Building a superpotential for a sum of two powers in two dimensions, one function at a time

In the continuum in two dimensions, H = −∇² + V(r) (ħ = 1, mass ½), with V(r) = r^(3/2) + r. Bound the lowest level E with m = 0 and with |m| = 1 by factorizing H. Errors are relative to the kinetic energy.

Bounds are rounded outwards (lower ones down, upper ones up). Errors come from the printed numbers, unless stated otherwise.

For m = 0 and any φ(r), let A = d/dr − 1/(2r) + φ. On reduced radial functions H = A†A + L, where L = V + φ′ + φ/r − φ², so E ≥ inf L (Barta), as A†A ≥ 0. If the solution of Au = 0 has a finite norm and energy, it gives the upper bound ⟨L⟩. Maximizing inf L is a convex problem. Of 33 candidate terms, each step adds the one that does best and can be rounded and proved in interval arithmetic, with near ties going to the shorter formula. A few of the others, picked by rank, are compared with it, using unrounded and uncertified optima. The tables give each step's bounds, L at a few radii, and the time to round and prove the lower bound. Errors are measured from the middle of the node count's interval.

1. Alone, r/√(4 + r²) leaves an error of 18%. Using r/(4 + r²) instead would make it 1.1 times as large, and using r^(3/4) instead would make it 1.1 times as large. With φ = 2.6r/√(4 + r²), L = r + r^(3/2) + 5.2/√(4 + r²) − 6.76r²/(4 + r²) − 2.6r²/(4 + r²)^(3/2) ≥ 2.6, tightest at r ≈ 0 and 1.5. Here u = √r exp(−2.6√(4 + r²)).
2. Adding r^(3/4) removes 80% of the error. That gain would be 94% as large with r e^(−4r²), 88% with √(0.2 + r) and under 1% with 1/r. With φ = 1.7r/√(4 + r²) + 0.33r^(3/4), L = 0.5775/r^(1/4) + r + 0.8911r^(3/2) + 3.4/√(4 + r²) − 1.122r^(7/4)/√(4 + r²) − 2.89r²/(4 + r²) − 1.7r²/(4 + r²)^(3/2) ≥ 2.756, tightest at r ≈ 0.27 and 1.1. Here u = √r exp(−33r^(7/4)/175 − 1.7√(4 + r²)).
3. Adding r/√(0.04 + r²) removes 67% of the error. That gain would be 89% as large with r e^(−0.25r²), under 1% with √(2 + r) and under 1% with a constant. With φ = 0.46r/√(4 + r²) + r^(3/4) − 0.0934r/√(0.04 + r²), φ′ = 1.84/(4 + r²)^(3/2) + 0.75/r^(1/4) − 0.467/(1 + 25r²)^(3/2) and L ≥ 2.782, tightest at r ≈ 0.27 and 1.2.

A validated node count gives 2.7948706 < E < 2.7948707, with a kinetic energy near 1.08.
step | lower | error | upper | error | L(0.07) | L(0.38) | L(0.79) | L(1.3) | L(2) | time
1 | 2.6 | 18% | 2.7969 | 0.19% | 2.68 | 2.89 | 2.83 | 2.63 | 2.83 | 10 ms
2 | 2.756 | 3.6% | 2.7983 | 0.32% | 2.898 | 2.763 | 2.767 | 2.773 | 3.128 | 30 ms
3 | 2.782 | 1.2% | 2.794941 | 0.0065% | 3.102 | 2.785 | 2.786 | 2.784 | 2.833 | 50 ms

Refitting without one term multiplies the final unrounded error by 16 (r/√(4 + r²)), 4.4 (r^(3/4)) and 3.2 (r/√(0.04 + r²)). At step 2 the dual optimum (uncertified), the lowest-energy distribution that these terms can't rule out, puts probabilities 0.22 and 0.78 at r ≈ 0.294 and 1.04. Its ⟨r⟩ ≈ 0.876 and ⟨V⟩ ≈ 1.74 compare with the true 0.850 and 1.72.

For |m| = 1, L = V + φ′ + 3φ/r − φ².

1. Alone, r e^(−0.2r) leaves an error of 5.7%. Using r/√(4 + r²) instead would make it 1.5 times as large, and using r^(3/4) instead would make it 1.7 times as large. With φ = 1.27r e^(−0.2r), L = r + r^(3/2) + 5.08e^(−0.2r) − 0.254r e^(−0.2r) − 1.6129r²e^(−0.4r) ≥ 4.82, tightest at r ≈ 1.4.
2. Adding r e^(−0.25r²) removes 91% of the error. That gain would be 91% as large with r/(4 + r²). With φ = 1.5r e^(−0.2r) − 0.247r e^(−0.25r²), L = r + r^(3/2) + 6e^(−0.2r) − 0.3r e^(−0.2r) − 2.25r²e^(−0.4r) − 0.988e^(−0.25r²) + 0.1235r²e^(−0.25r²) + 0.741r²e^(−0.05r(4 + 5r)) − 0.061009r²e^(−0.5r²) ≥ 4.9195, tightest at r ≈ 0.85 and 1.9.
3. Adding r e^(−4r²) removes 11% of the error. That gain would be 51% as large with r/(4 + r²). With φ = 1.5r e^(−0.2r) − 0.2477r e^(−0.25r²) − 0.013r e^(−4r²), φ′ = 0.3(5 − r)e^(−0.2r) + 0.12385(r² − 2)e^(−0.25r²) + 0.013(8r² − 1)e^(−4r²) and L ≥ 4.9206, tightest at r ≈ 0.32, 0.86 and 1.9.

A validated node count gives 4.92943 < E < 4.92944, with a kinetic energy near 1.92.
step | lower | error | upper | error | L(0.3) | L(0.82) | L(1.3) | L(1.9) | L(3) | time
1 | 4.82 | 5.7% | u ∉ L² | – | 5.05 | 4.92 | 4.82 | 4.94 | 6.19 | 9 ms
2 | 4.9195 | 0.52% | u ∉ L² | – | 4.9516 | 4.9196 | 4.9250 | 4.9195 | 5.289 | 30 ms
3 | 4.9206 | 0.46% | u ∉ L² | – | 4.9211 | 4.9207 | 4.9253 | 4.9208 | 5.290 | 50 ms

At step 2 the dual optimum (uncertified), the lowest-energy distribution that these terms can't rule out, puts probabilities 0.524 and 0.476 at r ≈ 0.880 and 1.88. Its ⟨r⟩ ≈ 1.36 and ⟨V⟩ ≈ 3.02 compare with the true 1.35 and 3.01.